Ground state of 27 particles with the inverse-cube repulsion 1/r³ in a hard-walled disc

27 identical classical particles are confined to the disc ρ ≤ 1 in 2 dimensions. Each of the 351 pairs adds v = 1/r³, with r the straight-line distance. Enclose the lowest energy E₀ over all configurations.

Bounds, including the cost of any other n, are rounded outwards (lower ones down, upper ones up). Gaps come from the printed bounds, and shares of the gap are rounded so that they add up.

The tangent in r² at r = 1.44 gives v ≥ 0.83724 − 0.24226r² (rounded outwards). All points lie in a ball of squared radius 1, so Σ_pairs r² ≤ 729, and E₀ ≥ 117. A regular 27-gon at ρ = 1 has the distances 0.232, 0.461, 0.684, 0.898, 1.099, 1.286, 1.455, 1.604, 1.732, 1.836, 1.916, 1.97, 1.997. Unrounded, they give v = 79.9, 10.2, 3.12, 1.38, 0.753, 0.471, 0.325, 0.242, 0.192, 0.161, 0.142, 0.131, 0.126, so E₀ ≤ 2623.

The best of 600 numerical descents (one mirror line), with its particles grouped by ρ, and with distances and energies from the unrounded positions:
particles | ρ | azimuths φ (°) | nearest r | Σv within
2 | 0.193 | 15 196 | 0.385 | 17.49
8 | 0.55 to 0.6 | 38 83 128 173 219 263 308 352 | 0.41 to 0.42 | 118.18
17 | 1 | 0 21 43 64 85 106 127 148 169 190 211 233 254 275 296 317 338 | 0.365 | 420.97
Pairs between rows add 104.51 (1 with 2), 36.99 (1 with 3), 330.82 (2 with 3). The total, verified and rounded up, gives E₀ ≤ 1029.0.

Let K(x, x′) = Σ_m K_m(ρ, ρ′) cos m(φ − φ′). If each K_m is a positive semidefinite form in a few functions of ρ, then Σ_ij K, with i = j included, is a sum of squares. Subtracting it and sharing the one-body terms among the pairs gives E₀ ≥ 351 min [v − 2K(x, x′) + W(x) + W(x′)] with W = −K(x, x)/26. With functions adapted to the trial configuration above, a semidefinite program picks K at sampled positions, and the minimum is then bounded rigorously on small cells that cover all positions. Its dual, the relaxed optimum, is a pair distribution that no configuration need have. The table gives its (uncertified) particle count and mean ρ in zones cut midway between the rows above. Gaps are relative to 27a|v′(a)| = 1639, with a = 0.367 the median nearest distance.
functions for m = 0, 1, … | relaxed optimum | lower bound | gap | seconds
4 2 2 1 1 | 1.5 at 0.27, 1.27 at 0.46, 24.23 at 1 | 476 | 34% | 6.6
5 3 3 2 2 1 1 1 | 1.11 at 0.17, 5.52 at 0.51, 20.37 at 1 | 781 | 15% | 5.0
6 5 4 4 3 3 2 2 2 1 1 1 | 1.44 at 0.14, 7.83 at 0.55, 17.73 at 1 | 990.7 | 2.3% | 6.3
8 7 6 6 5 5 4 4 4 3 3 2 2 2 1 1 1 1 | 2.24 at 0.21, 8.18 at 0.59, 16.58 at 1 | 1025.1 | 0.24% | 11
11 9 9 8 8 7 7 6 6 5 5 5 4 4 4 3 3 2 2 2 2 1 1 1 1 | 2.23 at 0.21, 8.14 at 0.59, 16.63 at 1 | 1026.2 | 0.17% | 26

A harmonic costs nothing on a thin ring where its own sum vanishes. On the trial's largest row, the unrounded angles give Σ_ij cos m(φ − φ′) = 0.0006, 0.005, 6×10⁻⁵, 4×10⁻⁵, 1×10⁻⁶, 0.002, 0.0003, 0.01, 0.01, 0.0006, 0.01, 2×10⁻⁶, 0.0001, 0.002 for m = 1 to 14. Of the best kernel's gap of 2.8 (with shares from unrounded values), 26% is the trial's Σ_ij K, led by m = 0 (9%), m = 8 (5%) and m = 4 (4%). Passing from sampled positions to whole cells loses 49%, and the rest is pairs above the minimum.

The number n of particles with ρ < 0.8125 is 10 in the trial and 10.37 in the best kernel's relaxed optimum. Once n is fixed, pairs with two, one or no particles there can have separate minima. For n = 10 a new kernel gives 45 × 2.1451 + 170 × 3.0128 + 136 × 3.0784 ≥ 1027.3. One more kernel is made for n = 0 to 9 together and one for n = 11 to 27 together (83 s in all), and each n takes the best bound from any kernel, the earlier ones included:
n | E, at least
0 to 7 | 1090.2
8 | 1068.4
9 | 1044.6
10 | 1027.3
11 | 1029.1
12 | 1037.7
13 to 27 | 1046.0
Every ground state thus has n = 10, and any other n costs at least 0.1 more. In all, 1027.3 ≤ E₀ ≤ 1029.0, a gap of 0.10% against the tangent's 56%.